Sharing out the kinetic energy in HeH₅⁶⁺ as a centred square pyramid

Nucleus 1 (charge 1) is at (0,0,0); nuclei 2–5 (charge 1) are at height z = 0, 2 from the z axis, at azimuths 0°, 90°, 180° and 270°; nucleus 6 (charge 2) is at (0,0,1.2). They are held fixed. An electron in ℝ³, at distances r₁, …, r₆ from them, has H = −½Δ − 1/r₁ − … − 1/r₅ − 2/r₆ in atomic units. How well do fragments of fewer than 6 nuclei bound its ground energy E from below?

Bounds are rounded outwards (lower ones down, upper ones up). Gaps, and the percentages of them closed, come from the printed bounds.

The point group C₄v makes the sites within {2–5} equivalent. The distances are
site | to 1 | to 2 | to 3 | to 4 | to 5 | to 6
1 | 0 | 2 | 2 | 2 | 2 | 1.2
2 | 2 | 0 | 2.83 | 4 | 2.83 | 2.33
6 | 1.2 | 2.33 | 2.33 | 2.33 | 2.33 | 0

If H is an average of Hamiltonians with charges on fewer sites, E is at least the average of their ground energies, since H's ground state is a trial state for each of these fragments. If each fragment's weight is shared among its images under C₄v, it's enough to match the total charges 1 on {1}, 4 on {2–5} and 2 on {6}. Single atoms do best with charge 7 each and the weights 1/7, 4/7 and 2/7, which gives E ≥ −24.5. For more sites, a search with linear programs picks weights, and charges in steps of 0.5. Pairs are certified in spheroidal coordinates, larger fragments by Birman–Schwinger.

With nearest-neighbour pairs:
−½Δ − 1.5/r₁ − 6/r₂ (sites 2 apart) ≥ −18.76, weight 2/3
−½Δ − 6/r₆ ≥ −18, weight 1/3
The charges add up: (2/3)(1.5) = 1 on {1}; (2/3)(6) = 4 on {2–5}; (1/3)(6) = 2 on {6}. So E ≥ −(2/3)(18.76) − (1/3)(18) ≥ −18.51.

With all pairs:
−½Δ − 3.5/r₁ − 3.5/r₂ (sites 2 apart) ≥ −7.95, weight 2/7
−½Δ − 3.5/r₂ − 3.5/r₄ (sites 4 apart) ≥ −7.01, weight 1/7
−½Δ − 3.5/r₂ − 3.5/r₆ (sites 2.33 apart) ≥ −7.66, weight 4/7
The charges add up: (2/7)(3.5) = 1 on {1}; (2/7)(3.5) + (1/7)(7) + (4/7)(3.5) = 4 on {2–5}; (4/7)(3.5) = 2 on {6}. So E ≥ −(2/7)(7.95) − (1/7)(7.01) − (4/7)(7.66) ≥ −7.65.

With triples:
−½Δ − 2.5/r₁ − 2.5/r₂ − 2.5/r₄ (sites 2, 2, 4 apart) ≥ −5.68, weight 4/35
−½Δ − 2.5/r₁ − 3/r₂ − 2.5/r₆ (sites 2, 1.2, 2.33 apart) ≥ −7.19, weight 2/7
−½Δ − 2/r₂ − 2/r₄ − 2/r₆ (sites 4, 2.33, 2.33 apart) ≥ −3.79, weight 3/7
−½Δ − 2.5/r₂ − 2.5/r₄ − 2.5/r₆ ≥ −5.32, weight 6/35
The charges add up: (4/35)(2.5) + (2/7)(2.5) = 1 on {1}; (4/35)(5) + (2/7)(3) + (3/7)(4) + (6/35)(5) = 4 on {2–5}; (2/7)(2.5) + (3/7)(2) + (6/35)(2.5) = 2 on {6}. So E ≥ −(4/35)(5.68) − (2/7)(7.19) − (3/7)(3.79) − (6/35)(5.32) ≥ −5.24.

With quadruples:
−½Δ − 1/r₁ − 2/r₂ − 2/r₄ − 2/r₆ (sites 2, 2, 1.2, 4, 2.33, 2.33 apart) ≥ −4.70, weight 1
Its images average to H, so E ≥ −4.70.

All 6 nuclei together, with 15 Sturmian shells each, give −4.673 ≤ E ≤ −4.651 in 1.9 s. Gaps are measured from −4.651.
fragments | site sets tried | lower | gap/(−E) | previous gap closed | added time
atoms | 3 | −24.5 | 427% | – | –
nearest-neighbour pairs | 2 | −18.51 | 298% | 30% | 0.2 s
all pairs | 5 | −7.65 | 64% | 78% | 0.1 s
triples | 6 | −5.24 | 13% | 80% | 11 s
quadruples | 5 | −4.70 | 1.1% | 92% | 11 s
About 32% of the last gap is slack in the fragments' own floors, judging by uncertified energies.

By weight, the chosen pairs are 2.47 apart, against 2.52 over all 15 pairs. Searching again without one pair and its equivalents takes −7.65 to −9.36 for {2,6}, −7.93 for {1,2} and −7.71 for {2,4}. The pair bound lets each fragment choose its own state, with these uncertified moments:
state | ⟨−½Δ⟩ | ⟨1/r⟩ at 1 | ⟨1/r⟩ at 2–5 | ⟨1/r⟩ at 6
{1,2}, charges 3.5, 3.5 | 5.82 | 1.97 | 1.97 | –
{2,4}, charges 3.5, 3.5 | 6.12 | – | 1.87 | –
{2,6}, charges 3.5, 3.5 | 5.98 | – | 1.95 | 1.95
all 6 | 1.9 | 1.03 | 0.454 | 1.86
On average they pay 5.95 of kinetic energy for 13.6 of attraction, where the real state pays 1.9 for 6.6.

The nuclei repel by at least 9.010, so the −7.65 from all pairs, unlike the atoms' bound, puts this geometry above −2, the energy of He⁺ and 5 distant bare nuclei.